Bazley's bounds for two particles in a two-dimensional trap, with inverse-quartic repulsion

Two particles in ℝ² have H = ½(p₁² + p₂² + r₁² + r₂²) + V in oscillator units, with V = 20/r⁴ at distance r. E is the second level with relative angular momentum 2 (as for bosons) and an unexcited centre of mass.

Bounds are rounded outwards (lower ones down, upper ones up). Gaps and other percentages come from the printed numbers.

Write the state as f(r) times the free r² exp(−r²/4). On f, H = 4 + K + V, and means ⟨…⟩ have the weight r⁵ exp(−r²/2). Here Krᵏ = k rᵏ − k(k + 4) rᵏ⁻², so Kr² = −12 + 2r². ⟨Krᵏ⟩ = 0 gives ⟨r⁻⁴⟩ = 1/8, ⟨r⁻²⟩ = 1/4, ⟨r²⟩ = 6, ⟨r⁴⟩ = 48, ⟨r⁶⟩ = 480 and ⟨r⁸⟩ = 5760.

K has eigenfunctions f₀ = 1 and f₁ = 1 − (1/6)r², at 0 and 2, and ⟨f₁²⟩ = ⟨1 − (1/3)r² + (1/36)r⁴⟩ = 1 − 2 + 4/3 = 1/3. If P projects on the first n, Schwarz's inequality gives Bazley's V ≥ P(PV⁻¹P)⁻¹P. K plus this smaller operator is an n × n matrix with all other levels untouched, so its levels are lower bounds. V⁻¹ = r⁴/20 needs
⟨f₀|r⁴|f₀⟩ = ⟨r⁴⟩ = 48
⟨f₀|r⁴|f₁⟩ = ⟨r⁴ − (1/6)r⁶⟩ = 48 − 80 = −32
⟨f₁|r⁴|f₁⟩ = ⟨r⁴ − (1/3)r⁶ + (1/36)r⁸⟩ = 48 − 160 + 160 = 48.
Normalized, V⁻¹ ≈ [[2.400, −2.771], [−2.771, 7.200]], which is inverted before rounding.
For n = 2, inverting and adding K gives [[0.750, 0.289], [0.289, 2.250]], with second eigenvalue 1.5 + √(0.75² + 0.289²) ≈ 2.304 < 4, so E − 4 ≥ 2.303.

From above, ⟨1/r⁴ − (1/6)/r²⟩ = 1/8 − 1/24 = 1/12 and ⟨1/r⁴ − (1/3)/r² + 1/36⟩ = 1/8 − 1/12 + 1/36 = 5/72 give the Ritz matrix [[2.5000, 2.8868], [2.8868, 6.1667]], with second eigenvalue 4.33335 + √(1.83335² + 2.8868²) ≈ 7.753. Here are the bounds on E − 4, with gaps relative to V's shift of this level, about 1.07.
n | lower | upper | gap
2 | 2.303 | 7.754 | 509%
3 | 2.714 | 3.124 | 38%
4 | 2.942 | 3.078 | 13%
8 | 3.0629 | 3.0709 | 0.75%
16 | 3.0646 | 3.0665 | 0.18%
32 | 3.065548 | 3.065642 | 0.0088%
The last step divides the gap by 0.18/0.0088 ≈ 20, and 91% of the rest is the lower bound's, measured from the middle of the final enclosure. Inner projections and Rayleigh–Ritz on 24 powers of r, odd ones included (0.24 s), give 3.065633204 ≤ E − 4 ≤ 3.065633276. Altogether 7.065633204 ≤ E ≤ 7.065633276.